Gap of an XYZ ferromagnet at its factorizing field on the honeycomb lattice with a site on every edge

Spins ½ sit on the honeycomb lattice with a site on every edge (each corner site has 3 neighbours; each edge site has 2 neighbours). H sums a term h over the bonds: P + 3Q, where P projects on |↑↑⟩ − 3|↓↓⟩ and Q on the singlet. Bound the least nonzero level Δ in the limit of large tori.

All bounds are rounded outwards (lower ones down, upper ones up). The percentage width comes from the printed bounds.

In Pauli matrices, h = 1 − (9/10)XX′ − (3/5)YY′ − (1/2)ZZ′ − (1/5)(Z + Z′). The two uniform products of |↑⟩ ± (√3/3)|↓⟩ have zero energy, and overlap by 1/2 per site.

Upper bounds. Call one ground state's spin 0 and the orthogonal spin 1. Then h gives 01 the energy 9/5 and 11 the energy 2/5, with amplitude −6/5 for 01 ↔ 10 and −√3/5 for 01 ↔ 11. Waves of a few flips become orthogonal to both ground states on large tori. One flip spread evenly over all sites costs 12/5 × 3/5 = 36/25. The normalized uniform waves of one flip on corner sites, one flip on edge sites and two on bonds have the matrix [[27/5,−6√6/5,−3/5], [−6√6/5,18/5,−√6/5], [−3/5,−√6/5,29/5]], whose lowest level gives Δ ≤ 1.31. The best one-flip Bloch wave found gives Δ ≤ 1.43. Bloch waves of all configurations within 1, 2, 3, 4, 5 moves of one flip (11, 29, 81, 249, 777 per cell, 0.1 s) give 1.31, 1.25, 1.22, 1.22, 1.21, and 87.8% of the best one's weight is on single flips.

Lower bounds come from H² ≥ γH. In H², products of disjoint bonds are ≥ 0, and adjacent ones obey {h,h′} ≥ −c(h + h′), with c set by the worse parity sector of three spins:
on ↓↑↑, ↑↓↑, ↑↑↓, ↓↓↓: h + h′ = [[16,−15,0,−3], [−15,30,−15,0], [0,−15,16,−3], [−3,0,−3,18]]/10, {h,h′} = [[15,−120,117,−36], [−120,225,−120,45], [117,−120,15,−36], [−36,45,−36,81]]/50, c = 51/40
Also h ≤ h² ≤ 3h. So each bond is left with γ = 1 − 3 × 1.275 ≈ −2.8, which proves nothing.

Knabe's argument squares the star of bonds at each site, which counts each adjacent pair once and each h² twice. The star of 3 at corner sites has gap ≥ 0.678 (a root of 25x³ − 250x² + 609x − 306) and the star of 2 at edge sites has gap (14 − √106)/5 ≥ 0.74. Then each bond is left with γ = 0.678 + 0.74 − 3 ≈ −1.6, which proves nothing.

A semidefinite program instead splits H² − γH, sharing out its nearby products and each P and Q among clusters so that every cluster's operator is ≥ 0:
clusters added | shapes so far | unknown weights | Δ ≥ | seconds
three connected sites | 2 | 4 | fails (≈ −0.95) | 0.01
a site with its neighbours and all their mutual bonds | 3 | 7 | 0.201 | 0.03
all connected sets of 4 | 4 | 16 | 0.264 | 0.03
all connected sets of 5 | 7 | 42 | 0.340 | 0.07
Without the products of disjoint bonds, the last row would give 0.229.

So 0.340 ≤ Δ ≤ 1.21, a width of 72% of the upper bound.